Order of two Bloch levels at M in a square lattice with plane group p4

A particle in the infinite continuum has H = −∇² + V, with

V = −0.3 C₁ + 0.2 C₂ + 0.4 C₃
C₁ = cos x + cos y
C₂ = cos(2x − y) + cos(x + 2y)
C₃ = cos 2x cos 2y

Lengths are in units of a/2π and energies of (2πħ/a)²/2m, for a square of side a. Reciprocal vectors G = (h, j) have integer entries, and |G|² = h² + j².

At Bloch vector k = (1/2, 1/2), sector A is odd under (x, y) → (−y, x). Sector B is even under (−y, x). Bound their lowest levels, E_A and E_B, and Δ = E_B − E_A.

Bounds are rounded outwards (lower ones down, upper ones up), and each term in a sum's upper bound is rounded up. Percentages and bounds on Δ come from the printed numbers.

Term by term V ≥ −(0.3×2 + 0.2×2 + 0.4×1) = −1.4, and subdividing the cell proves V ≥ v = −0.938.

Sector A has symmetrized waves of kinetic energy 0.5, 2.5, 2.5, …, of which eight are needed.

function | kinetic energy t | mean square
f₁ = sin(x/2) sin(y/2) | 0.5 | 1/4
f₂ = cos(3x/2 + y/2) − cos(x/2 − 3y/2) | 2.5 | 1
f₃ = cos(3x/2 − y/2) − cos(x/2 + 3y/2) | 2.5 | 1
f₄ = sin(3x/2) sin(3y/2) | 4.5 | 1/4
f₅ = cos(5x/2 − y/2) − cos(x/2 + 5y/2) | 6.5 | 1
f₆ = cos(5x/2 + 3y/2) − cos(3x/2 − 5y/2) | 8.5 | 1
f₇ = cos(5x/2 − 3y/2) − cos(3x/2 + 5y/2) | 8.5 | 1
f₈ = sin(5x/2) sin(5y/2) | 12.5 | 1/4

C₁f₁ = −f₁ − (1/4) f₂ + (1/4) f₃
C₂f₁ = (1/4) f₃ − (1/2) f₄ − (1/4) f₅ + (1/4) f₇
C₃f₁ = (1/4) f₄ + (1/8) f₆ − (1/8) f₇ + (1/4) f₈
Vf₁ = 0.3 f₁ + 0.075 f₂ − 0.025 f₃ − 0.05 f₅ + 0.05 f₆ + 0.1 f₈

So f₁ has energy θ = 0.5 + 0.3 = 0.8, and squared couplings (after normalization) w₂ = 0.075²×4 = 0.0225, w₃ = 0.025²×4 = 0.0025, w₅ = 0.05²×4 = 0.01, w₆ = 0.05²×4 = 0.01 and w₈ = 0.1² = 0.01. Orthogonal to f₁, H ≥ t + v ≥ 2.5 − 0.938 = 1.562. By the Schur complement, any E below 1.562 with Σ w/(t + v − E) ≤ θ − E is a lower bound. At E = 0.764 the sum is 0.025/0.798 + 0.01/4.798 + 0.01/6.798 + 0.01/10.798 ≤ 0.0314 + 0.0021 + 0.0015 + 0.0010 = 0.0360, and θ − E = 0.036, so E_A ≥ 0.764. Temple's inequality, with variance Σw = 0.055 and the second level at least 1.562, gives 0.8 − 0.055/0.762 ≥ 0.727. V averages −0.2 in f₂, so f₁ + u f₂ has energy (0.8 + 0.6 u + 9.2 u²)/(1 + 4 u²), and u = −0.05 gives E_A ≤ 0.786.

Sector B starts at t = 0.5, 2.5, 2.5, …, of which eight are needed.

function | t | mean square
g₁ = cos(x/2) cos(y/2) | 0.5 | 1/4
g₂ = cos(3x/2 + y/2) + cos(x/2 − 3y/2) | 2.5 | 1
g₃ = cos(3x/2 − y/2) + cos(x/2 + 3y/2) | 2.5 | 1
g₄ = cos(3x/2) cos(3y/2) | 4.5 | 1/4
g₅ = cos(5x/2 − y/2) + cos(x/2 + 5y/2) | 6.5 | 1
g₆ = cos(5x/2 + 3y/2) + cos(3x/2 − 5y/2) | 8.5 | 1
g₇ = cos(5x/2 − 3y/2) + cos(3x/2 + 5y/2) | 8.5 | 1
g₈ = cos(5x/2) cos(5y/2) | 12.5 | 1/4

C₁g₁ = g₁ + (1/4) g₂ + (1/4) g₃
C₂g₁ = (1/4) g₃ + (1/2) g₄ + (1/4) g₅ + (1/4) g₇
C₃g₁ = (1/4) g₄ + (1/8) g₆ + (1/8) g₇ + (1/4) g₈
Vg₁ = −0.3 g₁ − 0.075 g₂ − 0.025 g₃ + 0.2 g₄ + 0.05 g₅ + 0.05 g₆ + 0.1 g₇ + 0.1 g₈

Here θ = 0.5 − 0.3 = 0.2, and w₂ = 0.075²×4 = 0.0225, w₃ = 0.025²×4 = 0.0025, w₄ = 0.2² = 0.04, w₅ = 0.05²×4 = 0.01, w₆ = 0.05²×4 = 0.01, w₇ = 0.1²×4 = 0.04 and w₈ = 0.1² = 0.01. E must stay below 2.5 − 0.938 = 1.562. At E = 0.16 the sum is 0.025/1.402 + 0.04/3.402 + 0.01/5.402 + 0.05/7.402 + 0.01/11.402 ≤ 0.0179 + 0.0118 + 0.0019 + 0.0068 + 0.0009 = 0.0393, and θ − E = 0.04, so E_B ≥ 0.16. Temple's inequality, with variance Σw = 0.135, gives 0.2 − 0.135/1.362 ≥ 0.100. V averages 0.2 in g₂, so g₁ + u g₂ has energy (0.2 − 0.6 u + 10.8 u²)/(1 + 4 u²), and u = 0.03 gives E_B ≤ 0.192.

So far −0.626 ≤ Δ ≤ −0.572, which already puts B lower. Now let P project on a sector's n functions of least kinetic energy, listed above or not. Ritz's upper bound ignores the rest. Schur's lower bound keeps the couplings to them, but lowers V to −0.938 among them. Aronszajn's lowers W = V + 0.938 ≥ 0 to WP(PWP)⁻¹PW, and also bounds the second level, which Temple's inequality needs.

sector | n | Ritz (upper) | Schur | Aronszajn | Temple | (upper − best lower)/splitting | time
A | 1 | 0.800 | 0.764 | 0.765 | 0.727 | 5.8% | 2 ms
A | 3 | 0.7848 | 0.7796 | 0.7797 | 0.7591 | 0.84% | 2 ms
A | 8 | 0.7815 | 0.7803 | 0.7803 | 0.7725 | 0.20% | 2 ms
A | 19 | 0.78042980 | 0.78042937 | 0.78042937 | 0.78042151 | 7.1×10⁻⁵% | 2 ms
B | 1 | 0.200 | 0.160 | 0.163 | 0.100 | 6.1% | 2 ms
B | 3 | 0.190 | 0.169 | 0.170 | 0.142 | 3.3% | 3 ms
B | 8 | 0.1736 | 0.1724 | 0.1724 | 0.1679 | 0.20% | 3 ms
B | 19 | 0.1725128 | 0.1725101 | 0.1725101 | 0.1724846 | 0.00044% | 3 ms

Hence −0.60791970 ≤ Δ ≤ −0.60791657, and B is lower. Among all the levels at this k (uncertified), E_A is band 4 and E_B is band 1.

First-order perturbation theory gives Δ = −0.6. Second order gives 0.8 − 0.025/2 − 0.01/6 − 0.01/8 − 0.01/12 ≈ 0.78375 for A, which is provably too high, by about 0.55% of |Δ|. For B it gives 0.2 − 0.025/2 − 0.04/4 − 0.01/6 − 0.05/8 − 0.01/12 ≈ 0.16875, which is provably too low, by about 0.62% of |Δ|.

Against E_B ≈ 0.1725103 (from a more precise calculation), at n = 8 the Ritz value, 0.1735436, is 0.0010333 too high and the Schur bound, 0.1724268, is 0.0000835 too low. The omitted part of the state has mean kinetic energy 13 and mean potential −0.02 (uncertified), where the bound assumes −0.938. Giving every omitted function the least of their kinetic energies, 12.5, makes the Schur bound 0.1724203, which multiplies its error by 1.1. Using the floor −1.4 instead makes the Schur bound 0.1723797, which multiplies its error by 1.6.